Hydrogen in a spherical cavity with a screening cloud: local-energy bounds

In atomic units, H = −½∇² − 1/r + 0.3 − 0.004r² acts in the 3D continuum region r < 5, with ψ = 0 at r = 5. The terms after the first two are the potential of a uniform cloud of charge −1 that fills the ball. Bound E, the lowest level with ℓ = 3, from both sides. Levels are counted within that sector.

Bounds, including intermediate ones, are rounded outwards (lower ones down, upper ones up). Gaps and shortfalls come from the printed numbers.

The terms 0.3 − 0.004r² are at least 0.2. Removing the wall at r = 5 lowers every level, to the Coulomb level n = 3 + 1 = 4, so E ≥ −1²/(2·4²) + 0.2 ≥ 0.1687. A share 0.18 of the kinetic energy holds −1/r above its level n = 4, −0.03125/0.18. The other 0.82 sees the empty cavity, whose lowest level exceeds 0.9766, so E ≥ 0.82·0.9766 − 0.03125/0.18 + 0.2 ≥ 0.8272. The tangent 1/r ≤ (13/8)/r² + 2/13 turns the empty cavity's Bessel order 7/2 into 3. That function's first positive zero exceeds 6.38, so E ≥ 6.38²/50 − 2/13 + 0.2 ≥ 0.8602.

Put r = 5x and write the radial function as r³ f(x). On 0 < x < 1,
  Hf = [−x f″ − 8f′ − (10 − 15x + 5x³)f]/(50x).
The boundary condition is f(1) = 0. If f > 0 inside, E lies between the extremes of the local energy e = Hf/f (Barta). For e to stay finite, f needs f′(0) = −(5/4)f(0) (the cusp) and f″(1) = −8f′(1).

For f = a₀ + a₁x + a₂x² + a₃x³ that means 5a₀ + 4a₁ = 0, a₀ + a₁ + a₂ + a₃ = 0 and 4a₁ + 9a₂ + 15a₃ = 0, so f = 24 − 30x − 5x² + 11x³ = (1 − x)(24 − 6x − 11x²). Then e = (150 + 4x − 57x² + 6x³ + 11x⁴)/(240 − 60x − 110x²), which is least at x = 0 and greatest at x = 1, so 0.625 ≤ E ≤ 57/35.

Degree 4 allows:
  f = (1 − x)(16 − 4x − 19x² + 10x³) = 16 − 20x − 15x² + 29x³ − 10x⁴,
  f′ = −20 − 30x + 87x² − 40x³,
  f″ = −30 + 174x − 120x²,
  50x·Hf = 710x − 1020x² − 155x³ + 635x⁴ − 75x⁵ − 145x⁶ + 50x⁷,
  e = (142 − 62x − 93x² + 34x³ + 19x⁴ − 10x⁵)/(160 − 40x − 190x² + 100x³).
Expand both polynomials in x^j(1 − x)^(5 − j):
j | numerator | denominator | ratio
0 | 142 | 160 | 0.888
1 | 648 | 760 | 0.853
2 | 1079 | 1250 | 0.863
3 | 803 | 890 | 0.902
4 | 270 | 270 | 1.000
5 | 30 | 30 | 1.000
The denominators are positive, so f has no other zero and e is a weighted mean of the ratios. Rows 1 and 4, rounded outwards, prove 0.852 ≤ E ≤ 1.000.

Degree 8 does better:
  f = (1 − x)(984 − 246x − 1264x² + 351x³ + 594x⁴ − 184x⁵ − 117x⁶ + 45x⁷) = 984 − 1230x − 1018x² + 1615x³ + 243x⁴ − 778x⁵ + 67x⁶ + 162x⁷ − 45x⁸,
  f′ = −1230 − 2036x + 4845x² + 972x³ − 3890x⁴ + 402x⁵ + 1134x⁶ − 360x⁷,
  f″ = −2036 + 9690x + 2916x² − 15560x³ + 2010x⁴ + 6804x⁵ − 2520x⁶,
  50x·Hf = 45384x − 56720x² − 47032x³ + 74625x⁴ + 11289x⁵ − 36291x⁶ + 3570x⁷ + 6770x⁸ − 1010x⁹ − 810x¹⁰ + 225x¹¹,
  e = (45384 − 11336x − 58368x² + 16257x³ + 27546x⁴ − 8745x⁵ − 5175x⁶ + 1595x⁷ + 585x⁸ − 225x⁹)/(49200 − 12300x − 63200x² + 17550x³ + 29700x⁴ − 9200x⁵ − 5850x⁶ + 2250x⁷).
Expand both polynomials in x^j(1 − x)^(9 − j):
j | numerator | denominator | ratio
0 | 45384 | 49200 | 0.922439
1 | 397120 | 430500 | 0.922462
2 | 1484768 | 1609600 | 0.922445
3 | 3102529 | 3363550 | 0.922397
4 | 3982928 | 4318200 | 0.922358
5 | 3254824 | 3528750 | 0.922373
6 | 1695005 | 1837350 | 0.922527
7 | 543603 | 589350 | 0.922377
8 | 97734 | 105950 | 0.922454
9 | 7518 | 8150 | 0.922454
Rows 4 and 6, rounded outwards, prove 0.922358 ≤ E ≤ 0.922528. Subdivision sharpens that to 0.922402 ≤ E ≤ 0.922454, with e least near x = 0.47.

The next level in the sector is Δ ≈ 1.13 higher. Polynomials fitted to flatten e about a numerical solution's energy, checked exactly, give:
degree | lower | upper | gap/Δ | seconds
5 | 0.899 | 0.945 | 0.041 | 0.007
7 | 0.92197 | 0.92284 | 7.7e-4 | 0.01
9 | 0.9224192 | 0.9224245 | 4.7e-6 | 0.01
11 | 0.922421835 | 0.922421916 | 7.2e-8 | 0.02

At E ≈ 0.9224 the eigenfunction's series begins 1 − 1.25x − 1.03x² + 1.64x³ + 0.245x⁴ − 0.788x⁵, and f/984 begins 1 − 1.25x − 1.03x² + 1.64x³ + 0.247x⁴ − 0.791x⁵. The printed f of degree 8 has ⟨r⟩ ≈ 3.376, against 3.376 for the eigenfunction (both uncertified). Its bounds are 4.6e-5 Δ apart, while its mean energy agrees with E to 1e-8 Δ. The comparison bounds fall short of the best upper bound by 0.67 Δ (free atom), 0.084 Δ (shared kinetic energy) and 0.055 Δ (inverse-square tangent).

The sector's lowest level of H + gr² is concave in g, with slope ⟨r²⟩. Local-energy bounds put it above 0.934226 at g = 0.001, above 0.910586 at g = −0.001 and below 0.922422 at g = 0. The two chords give 11.804 ≤ ⟨r²⟩ ≤ 11.836.